Band minimum with Raman-type spin–orbit coupling, in a rectangular lattice with plane group p2mm

A spin-½ particle in the infinite plane has H = p² + 0.3 p₁σy + 0.05 σz + V, where p₁ and p₂ are the components of −i∇ along ∇x and across it (on the side of ∇y), and

V = −0.3 C₁ − 0.2 C₂ − 0.2 C₃
C₁ = cos x
C₂ = cos x cos y
C₃ = cos 2x

The coordinates are the phases bᵢ·r of the cell's reciprocal basis, so ∇² = ∂x² + 1.5∂y², with energies in units of ħ²b₁²/2m. Reciprocal vectors G = (h, j) have integer entries, and |G|² = h² + 1.5j². Bound its least energy E₁ over all Bloch vectors.

Bounds are rounded outwards (lower ones down, upper ones up), and squared distances are rounded up. Percentages come from the printed numbers.

Term by term, V ≥ v = −(0.3×1 + 0.2×1 + 0.2×1) = −0.7. First bound E₀, the least energy of p² + V, whose eigenfunction is positive and so fully symmetric.

function | t = p² | mean square
f₁ = 1 | 0 | 1
f₂ = cos x | 1 | 1/2
f₃ = cos y | 1.5 | 1/2
f₄ = cos x cos y | 2.5 | 1/4
f₅ = cos 2x | 4 | 1/2
f₆ = cos 2x cos y | 5.5 | 1/4
f₇ = cos 3x | 9 | 1/2

C₁f₁ = f₂
C₂f₁ = f₄
C₃f₁ = f₅
Vf₁ = −0.3 f₂ − 0.2 f₄ − 0.2 f₅
C₁f₂ = (1/2) f₁ + (1/2) f₅
C₂f₂ = (1/2) f₃ + (1/2) f₆
C₃f₂ = (1/2) f₂ + (1/2) f₇
Vf₂ = −0.15 f₁ − 0.1 f₂ − 0.1 f₃ − 0.15 f₅ − 0.1 f₆ − 0.1 f₇

Orthogonal to f₁ and f₂, p² + V ≥ t + v ≥ 1.5 − 0.7 = 0.8. So E = −0.063 is a lower bound if the Schur complement of p² + V − E on f₁ and f₂ is nonnegative. Each other function lowers that by at most the product of its couplings over t + v − E, which leaves [[a, b], [b, c]], with
a = 0.063 − 0.01/1.863 − 0.02/3.363 ≥ 0.0516
c = 0.4815 − 0.005/0.863 − 0.01125/3.363 − 0.0025/4.863 − 0.005/8.363 ≥ 0.4712
|b| = |−0.15 − 0.015/3.363| ≤ 0.1545
As a > 0 and ac ≥ b², E₀ ≥ −0.063. From above, f₁ + u f₂ has energy (−0.3 u + 0.45 u²)/(1 + 0.5 u²), and u = 0.32 gives E₀ ≤ −0.047. More functions give −0.05965 ≤ E₀ ≤ −0.05964.

Without V the least energy is min [p² − √(0.09 p² + 0.0025)] = −0.05, so E₁ ≥ −0.7500. Multiplying the minimizing spinor plane wave by that eigenfunction gives E₁ ≤ E₀ − 0.05 ≤ −0.1096. Completing squares, H = (p₁ + 0.15σy)² + p₂² − 0.0225 + 0.05σz + V. A gauge field, even a matrix one, can't bring the kinetic energy below that of the spinor's modulus, so this diamagnetic inequality gives E₁ ≥ E₀ − 0.0225 − 0.05 ≥ −0.1322. Or give a share s of p² to the spin terms and the rest to V, and add the two parts' least energies. These rows include the best of s = 0.1, 0.2, …, 0.9:

s | spin part ≥ | lattice part ≥ | E₁ ≥
0.2 | −0.1181 | −0.0756 | −0.1937
0.4 | −0.0674 | −0.1017 | −0.1691
0.6 | −0.0542 | −0.1500 | −0.2042

V's symmetries, with the spin turned to match and time reversed for each reflection, leave 1/4 of the zone, a quadrilateral with corners Γ = (0, 0), X = (1/2, 0), Y = (0, 1/2) and S = (1/2, 1/2). Keep 82 spinor waves, and use H ≥ p² − 0.3 |p| − 0.75 on the rest, with |p| ≥ |G| − max |k|, in a Schur complement at energy 0.7, to get a lower matrix. Cut the domain into cells, and let μ be the lower matrix's least eigenvalue at k, which is at most the lowest band there. For any point c, μ − |k − c|² is concave in k, so its least value at the corners bounds the whole cell. With rounded entries, eight triangles give E₁ ≥ −0.1223:

corners | μ there | c | squared distance to c | least difference
Γ, (0, 1/4), (1/4, 1/4) | −0.1139, −0.0210, −0.0013 | (0.03, 0.03) | 0.0023, 0.0735, 0.1210 | −0.1223
Γ, (1/8, 0), (1/8, 1/8) | −0.1139, −0.1104, −0.0871 | (0.05, 0) | 0.0025, 0.0057, 0.0291 | −0.1164
(0, 1/4), Y, (1/4, 1/4) | −0.0210, 0.2264, −0.0013 | (0.09, 0.25) | 0.0081, 0.1019, 0.0256 | −0.0291
(1/8, 0), (1/4, 0), (1/8, 1/8) | −0.1104, −0.0941, −0.0871 | (0.12, 0) | 0.0001, 0.0169, 0.0235 | −0.1110
(1/8, 1/8), (1/4, 0), (1/4, 1/4) | −0.0871, −0.0941, −0.0013 | (0.2, 0.05) | 0.0141, 0.0063, 0.0625 | −0.1012
(1/4, 0), X, (1/4, 1/4) | −0.0941, −0.0353, −0.0013 | (0.26, 0) | 0.0001, 0.0576, 0.0939 | −0.0952
(1/4, 1/4), Y, S | −0.0013, 0.2264, 0.2893 | (1/4, 1/4) | 0, 0.1563, 0.1563 | −0.0013
(1/4, 1/4), X, S | −0.0013, −0.0353, 0.2893 | (0.4, 0.1) | 0.0563, 0.0250, 0.2500 | −0.0603

Ritz's value at Γ gives E₁ ≤ −0.113882. The slack is the distance to the best upper bound, as a share of E₀ − E₁ ≈ 0.0542. Now bisect the worst cell repeatedly, each half keeping its parent's bound if that is better. Here the corner values and distances aren't rounded.

method | E₁ ≥ | slack | time
diamagnetic | −0.1322 | 34% | –
sharing, s = 0.4 | −0.1691 | 102% | –
two triangles | −0.1450 | 57% | 11 ms
eight triangles | −0.1170 | 5.8% | 61 ms
30 triangles | −0.113889 | 0.013% | 0.2 s

So −0.113889 ≤ E₁ ≤ −0.113882. The spin terms gain between 1.08 and 1.09 times what they do without V. At other couplings:

spin–orbit terms times | E₀ − E₁ | without V | a near-best k
0.5 | [0.0510, 0.0511] | 0.0500 | (0, 0)
1 | [0.0542, 0.0543] | 0.0500 | (0, 0)
1.5 | [0.0672, 0.0674] | 0.0630 | (0.19, 0)